Testing the largest local energy for a well between two plateaus

(a) A particle on the line has H = −d²/dx² + V with V = (1/2) tanh⁴x + tanh³x + 4 tanh²x (ħ²/2m = 1). E₀ is its lowest energy. Put t = tanh x ∈ (−1, 1), so that t′ = 1 − t² and V = t⁴/2 + t³ + 4t², which tends to 7/2 on the left and 11/2 on the right. Let φ > 0 have −φ′/φ = W, where W = 4 − 2t. Prove or refute the claim E₀ ≤ sup Hφ/φ.
(b) A particle on the line has H = −d²/dx² + V with V = tanh⁴x + tanh³x + 4 tanh²x (ħ²/2m = 1). Put t = tanh x ∈ (−1, 1), so that t′ = 1 − t² and V = t⁴ + t³ + 4t², which tends to 4 on the left and 6 on the right. Let φ > 0 have −φ′/φ = W, where W = 3/2 − 4t. The rest is as in (a).
(c) A particle on the line has H = −d²/dx² + V with V = 9 tanh⁴x + tanh³x + 4 tanh²x (ħ²/2m = 1). Put t = tanh x ∈ (−1, 1), so that t′ = 1 − t² and V = 9t⁴ + t³ + 4t², which tends to 12 on the left and 14 on the right. Let φ > 0 have −φ′/φ = W, where W = 1/2 − 4t. The rest is as in (a).

Bounds are rounded outwards (lower ones down, upper ones up). Gaps and percentages come from the rounded numbers as printed.

(a) The local energy is U = Hφ/φ = V + W′ − W². Here
  W′ = 2t² − 2 and W² = 4t² − 16t + 16
  U = t⁴/2 + t³ + 2t² + 16t − 18
  3/2 − U = −t⁴/2 − t³ − 2t² − 16t + 39/2 = (1 − t)[(t + 1)[(1/2)(t + 1)² + 2] + 17] ≥ 0
so sup U ≤ 3/2 = 1.5. That would bound E₀ if φ were a trial state, but it is not normalizable.

The other half of Barta's inequality, E₀ ≥ inf U, holds for any other W too, and needs no decay. With W = kt² + bt + a, U = (1/2 − k²)t⁴ + (−2bk − 2k + 1)t³ + (−2ak − b² − b + 4)t² + (2k − 2ab)t + b − a², and inf U is largest near a = 0.115, b = 1.60 and k = 0.170. For W = t²/5 + 8t/5 + 1/8,
  W′ = −2t³/5 − 8t²/5 + 2t/5 + 8/5 and W² = t⁴/25 + 16t³/25 + 261t²/100 + 2t/5 + 1/64
  U = 23t⁴/50 − t³/25 − 21t²/100 + 507/320
  U − 31/20 = 23t⁴/50 − t³/25 − 21t²/100 + 11/320 = (23/50)(t² − t/23 − 1/4)² + (1/225)(t − 9/8)² + 76t²/5175 ≥ 0
so E₀ ≥ 31/20 = 1.55. That exceeds 3/2, so the claim is false.

Upper bound. Take ψ = χ = e^(−x/4) (sech x)^(3/2), so that ψ′/χ = −3t/2 − 1/4. Averaging over the normalized χ², (n + 3)⟨tⁿ⁺¹⟩ = n⟨tⁿ⁻¹⟩ − (1/2)⟨tⁿ⟩, so ⟨t⟩ = −1/6, ⟨t²⟩ = 13/48, ⟨t³⟩ = −3/32 and ⟨t⁴⟩ = 55/384. Then
  kinetic = ⟨9t²/4 + 3t/4 + 1/16⟩ = 39/64 − 1/8 + 1/16 = 35/64
  potential = ⟨t⁴/2 + t³ + 4t²⟩ = 55/768 − 3/32 + 13/12 = 815/768
and E₀ ≤ 35/64 + 815/768 = 1235/768 < 1.609.

So 1.550 ≤ E₀ ≤ 1.609, a gap of 3.7% of the zero-point energy. Numerically (uncertified) E₀ ≈ 1.5916. On the same scale the lower bound misses it by 2.6%, and the upper by 1.1%.

(b) Here
  W′ = 4t² − 4 and W² = 16t² − 12t + 9/4
  U = t⁴ + t³ − 8t² + 12t − 25/4
  −1/4 − U = −t⁴ − t³ + 8t² − 12t + 6 = (1 − t)[(t − 3/4)²(t + 7/2) + (129/32 − 21t/16)] ≥ 0
so sup U ≤ −1/4 = −0.25. That would bound E₀ if φ were a trial state, but it is not normalizable.

With W = at, U = t⁴ + t³ + (−a² − a + 4)t² + a, and inf U is largest near a = 1.50. For W = 3t/2,
  W′ = 3/2 − 3t²/2 and W² = 9t²/4
  U = t⁴ + t³ + t²/4 + 3/2
  U − 3/2 = t⁴ + t³ + t²/4 = t²(t + 1/2)² ≥ 0
so E₀ ≥ 3/2 = 1.5. That exceeds −1/4, so the claim is false.

Upper bound. Take ψ = χ = (sech x)^(5/3), so that ψ′/χ = −5t/3. Averaging over the normalized χ², (n + 10/3)⟨tⁿ⁺¹⟩ = n⟨tⁿ⁻¹⟩, so ⟨t²⟩ = 3/13, ⟨t³⟩ = 0 and ⟨t⁴⟩ = 27/247. Then
  kinetic = ⟨25t²/9⟩ = 25/39
  potential = ⟨t⁴ + t³ + 4t²⟩ = 27/247 + 12/13 = 255/247
and E₀ ≤ 25/39 + 255/247 = 1240/741 < 1.674.

So 1.500 ≤ E₀ ≤ 1.674, a gap of 11% of the zero-point energy. Numerically (uncertified) E₀ ≈ 1.6491. On the same scale the lower bound misses it by 9.0%, and the upper by 1.5%.

(c) Here
  W′ = 4t² − 4 and W² = 16t² − 4t + 1/4
  U = 9t⁴ + t³ − 8t² + 4t − 17/4
  7/4 − U = −9t⁴ − t³ + 8t² − 4t + 6 = (1 − t)[(1/6)(t + 6)² + t²(9t + 59/6)] ≥ 0
so sup U ≤ 7/4 = 1.75. That would bound E₀ if φ were a trial state, but it is not normalizable.

With W = at, U = 9t⁴ + t³ + (−a² − a + 4)t² + a, and inf U is largest near a = 2.15. For W = 2t,
  W′ = 2 − 2t² and W² = 4t²
  U = 9t⁴ + t³ − 2t² + 2
  U − 11/6 = 9t⁴ + t³ − 2t² + 1/6 = 9(t² + t/18 − 1/8)² + (2/9)(t + 9/32)² + 13/1536 ≥ 0
so E₀ ≥ 11/6 > 1.833. That exceeds 7/4, so the claim is false.

Upper bound. Take ψ = χ = sech³x, so that ψ′/χ = −3t. Averaging over the normalized χ², (n + 6)⟨tⁿ⁺¹⟩ = n⟨tⁿ⁻¹⟩, so ⟨t²⟩ = 1/7, ⟨t³⟩ = 0 and ⟨t⁴⟩ = 1/21. Then
  kinetic = ⟨9t²⟩ = 9/7
  potential = ⟨9t⁴ + t³ + 4t²⟩ = 3/7 + 4/7 = 1
and E₀ ≤ 9/7 + 1 = 16/7 < 2.286.

So 1.833 ≤ E₀ ≤ 2.286, a gap of 20% of the zero-point energy. Numerically (uncertified) E₀ ≈ 2.2529. On the same scale the lower bound misses it by 19%, and the upper by 1.5%.